Casimir bounds for Cr₁₂ as a triangulated polyhedron with 12 vertices

All 12 sites are Cr³⁺ (s = 3/2). H = Σ J Sᵢ·Sⱼ over 30 bonds (model values, cm⁻¹):
J = 4 on the path 1–2–…–12, 1–4, 1–5, 1–6, 2–4, 2–6, 3–6, 3–7, 4–7, 4–9, 5–9, 5–11, 5–12, 6–11, 7–9, 7–11, 8–10, 8–11, 9–12, 10–12
Bound E₀, the lowest of its 1.7×10⁷ energies, by splitting H into solvable pieces.

Bounds are rounded outwards (lower ones down, upper ones up). Gaps, the slack and its shares come from the printed numbers.

If H is a sum of pieces, E₀ is at least the sum of their lowest eigenvalues. S(A) sums the spins on the sites A, so S(A)² = Σ s(s+1) + 2Σ Sᵢ·Sⱼ. Two such spins of sizes a and b, coupled to c (written a ⊗ b → c), have S(A)·S(B) = [c(c+1) − a(a+1) − b(b+1)]/2. Images are under the 8 symmetries generated by (1 3)(5 7)(8 12), (4 6)(9 11) and (1 12)(2 10)(3 8)(4 9)(6 11).

Minimizing each bond, E₀ ≥ −30×4×(3/2)×(3/2 + 1) = −450. That would need S₄·S(1,2,3,5,7,9) = −6×3.75 = −22.5, below its minimum −15.

A star is a site with some of its neighbours. A linear program shares the couplings among stars:
  2 S₄·S(1,2,3,5,7,9) ≥ −2×(3/2)×(9 + 1) = −30; likewise S₆·S(1,2,3,5,7,11), S₉·S(4,5,7,8,10,12) and S₁₁·S(5,6,7,8,10,12)
  2 S₅·S(1,4,6,9,11,12) ≥ −2×(3/2)×(9 + 1) = −30; likewise S₇·S(3,4,6,8,9,11)
  2 S₁·S(2,4,5,6) ≥ −2×(3/2)×(6 + 1) = −21; likewise S₃·S(2,4,6,7), S₈·S(7,9,10,11) and S₁₂·S(5,9,10,11)
  2 S₂·S(1,3,4,6) ≥ −2×(3/2)×(6 + 1) = −21; likewise S₁₀·S(8,9,11,12)
Pairs in several pieces get their full J: 2×2 = 4 on 1–2, 1–4, 1–5, 2–4, 4–5, 4–9 (and pairs equivalent by symmetry). So E₀ ≥ −4×30 − 2×30 − 4×21 − 2×21 = −306. No weights do better: ⟨Sᵢ·Sⱼ⟩ = −3 on 1–2, 1–5; −2.25 on 1–4, 2–4, 4–5; −3.75 on 4–9 (and images) obeys all such inequalities at this energy. But it makes S(4,5,9)² = 11.25 + 2×(−2×2.25 − 3.75) = −5.25, below its minimum 0.75.

Adding triangles:
  S(1,2,4)² ≥ (1/2)×(3/2) = 0.75 [8 images]
  S(1,4,5)² ≥ (1/2)×(3/2) = 0.75 [8 images]
  S(4,5,9)² ≥ (1/2)×(3/2) = 0.75; likewise S(4,7,9)², S(5,6,11)² and S(6,7,11)²
Pairs in several pieces get their full J: 2×2 = 4 on 1–2, 1–4, 1–5, 2–4, 4–5, 4–9 (and pairs equivalent by symmetry). Subtract the squares' s(s+1) terms, 60×3.75 = 225. So E₀ ≥ 8×0.75 + 8×0.75 + 4×0.75 − 225 = −210. Bicliques such as S(4,6)·S(1,2,3,5,7) gain nothing.

S(A)², S(B)² and S(A)·S(B) commute, so mixed pieces are solvable too, bonded or not:
  3.28 S₅·S(1,4,6,9,11,12) + 0.57 S(1,4,6,9,11,12)² is least at 3/2 ⊗ 4 → 5/2: 3.28×(−7.5) + 0.57×20 = −13.2 [2 images]
  −0.57 S₁·S(5,9,11,12) + 0.215 S(5,9,11,12)² is least at 3/2 ⊗ 1 → 5/2: −0.57×1.5 + 0.215×2 = −0.425 [4 images]
  4 S₂·S(1,3,4,6) + S(1,3,4,6)² is least at 3/2 ⊗ 3 → 3/2: 4×(−6) + 12 = −12 [2 images]
  −0.57 S₄·S(5,6,11,12) + 0.215 S(5,6,11,12)² is least at 3/2 ⊗ 1 → 5/2: −0.57×1.5 + 0.215×2 = −0.425 [8 images]
  −2 S₁·S₃ ≥ −2×(3/2)×(3/2) = −4.5; likewise S₈·S₁₂
  −0.43 S₁·S₉ ≥ −0.43×(3/2)×(3/2) = −0.9675; likewise S₁·S₁₁, S₃·S₉, S₃·S₁₁, S₄·S₈, S₄·S₁₂, S₆·S₈ and S₆·S₁₂
  −2.86 S₄·S₆ ≥ −2.86×(3/2)×(3/2) = −6.435; likewise S₉·S₁₁
Pairs in several pieces get their full J: 2 − 2 = 0 on 1–3; 2 + 1.14 + 2×0.43 = 4 on 1–4; 3.28 + 3×0.43 − 0.57 = 4 on 1–5, 4–5; 1.14 + 0.43 − 0.43 − 2×0.57 = 0 on 1–9; 1.14 − 2×0.57 = 0 on 1–12; 2 + 2×1.14 + 2×0.43 − 4×0.57 − 2.86 = 0 on 4–6; 2×1.14 + 4×0.43 = 4 on 4–9; 2×1.14 − 4×0.57 = 0 on 4–11 (and pairs equivalent by symmetry). Subtract the squares' s(s+1) terms, 25.16×3.75 = 94.35. So E₀ ≥ −2×13.2 − 4×0.425 − 2×12 − 8×0.425 − 2×4.5 − 8×0.9675 − 2×6.435 − 94.35 = −179.46.

Any state's mean energy bounds E₀ from above. A collinear state with 2, 5, 7, 10 down frustrates 1–4, 1–6, 3–4, 3–6, 4–9, 6–11, 8–9, 8–11, 9–12, 11–12 and gives −20×9 + 10×9 = −90. In a coupled state Sᵢ acts as gᵢS(A) (projection theorem), with g = 1 at first. Joining A to B adds the energy K times the product S(A)·S(B), where K = Σ J gᵢgⱼ over the bonds between them:
  Align S(1,3,9,11) to 6: g = 1/4.
  Align S(2,5,7,10) to 6: g = 1/4.
  Align S(4,6,8,12) to 6: g = 1/4.
  S(2,5,7,10) with S(4,6,8,12), 6 ⊗ 6 → 6: product (42 − 42 − 42)/2 = −21, K = 10×4×(1/4)×(1/4) = 2.5, energy −52.5; g scales by 1/2 and 1/2.
  S(1,3,9,11) with S(2,4…8,10,12), 6 ⊗ 6 → 0: product (0 − 42 − 42)/2 = −42, K = 20×4×(1/8)×(1/4) = 2.5, energy −105.
So E₀ ≤ −52.5 − 105 = −157.5, with S = 0.

method | certified E₀ | relative gap to −165.08
30 bonds | ≥ −450.00 | 173%
+ 408 stars | ≥ −306.00 | 85%
+ 20 triangles | ≥ −210.00 | 27%
+ 87 bicliques | ≥ −210.00 | 27%
28 pieces as above | ≥ −179.46 | 8.7%
best mixed pieces found on pairs, ≤ 6 connected sites, stars or bicliques (0.4 s) | ≥ −177.66 | 7.6%
SDP, ⟨O†O⟩ ≥ 0 for O linear in the spins (18 moments, <0.1 s) | ≥ −225.01 | 36%
SDP, O quadratic (411 moments, 0.5 s) | ≥ −167.88 | 1.7%
collinear | ≤ −90.00 | 45%
coupled | ≤ −157.50 | 4.6%
matrix-product state (80 multiplets kept, S = 0, 3 s) | ≤ −165.08 | 0

Uncertified ⟨Sᵢ·Sⱼ⟩, averaged over images, in the matrix-product state (coupled state in brackets): −1.64 (−1.31) on 1–2, −1.42 (−1.31) on 1–4, −1.37 (−1.31) on 1–5, −1.23 (−1.31) on 2–4, −1.31 (−1.31) on 4–5, −1.24 (−1.31) on 4–9. The last split's slack, −165.08 + 179.46 = 14.38, divides among its pieces by how far their means in that state (from unrounded correlations) exceed their minima:
piece | mean | minimum | share with images
−0.57 S₄·S(5,6,11,12) + 0.215 S(5,6,11,12)² | 0.13 | −0.425 | 31%
−0.57 S₁·S(5,9,11,12) + 0.215 S(5,9,11,12)² | 0.35 | −0.425 | 22%
4 S₂·S(1,3,4,6) + S(1,3,4,6)² | −10.56 | −12 | 20%
3.28 S₅·S(1,4,6,9,11,12) + 0.57 S(1,4,6,9,11,12)² | −12.0 | −13.2 | 17%
−0.43 S₁·S₉ | −0.846 | −0.9675 | 7%
−2 S₁·S₃ | −4.33 | −4.5 | 2%
−2.86 S₄·S₆ | −6.30 | −6.435 | 2%
Rounding makes the shares total 101%.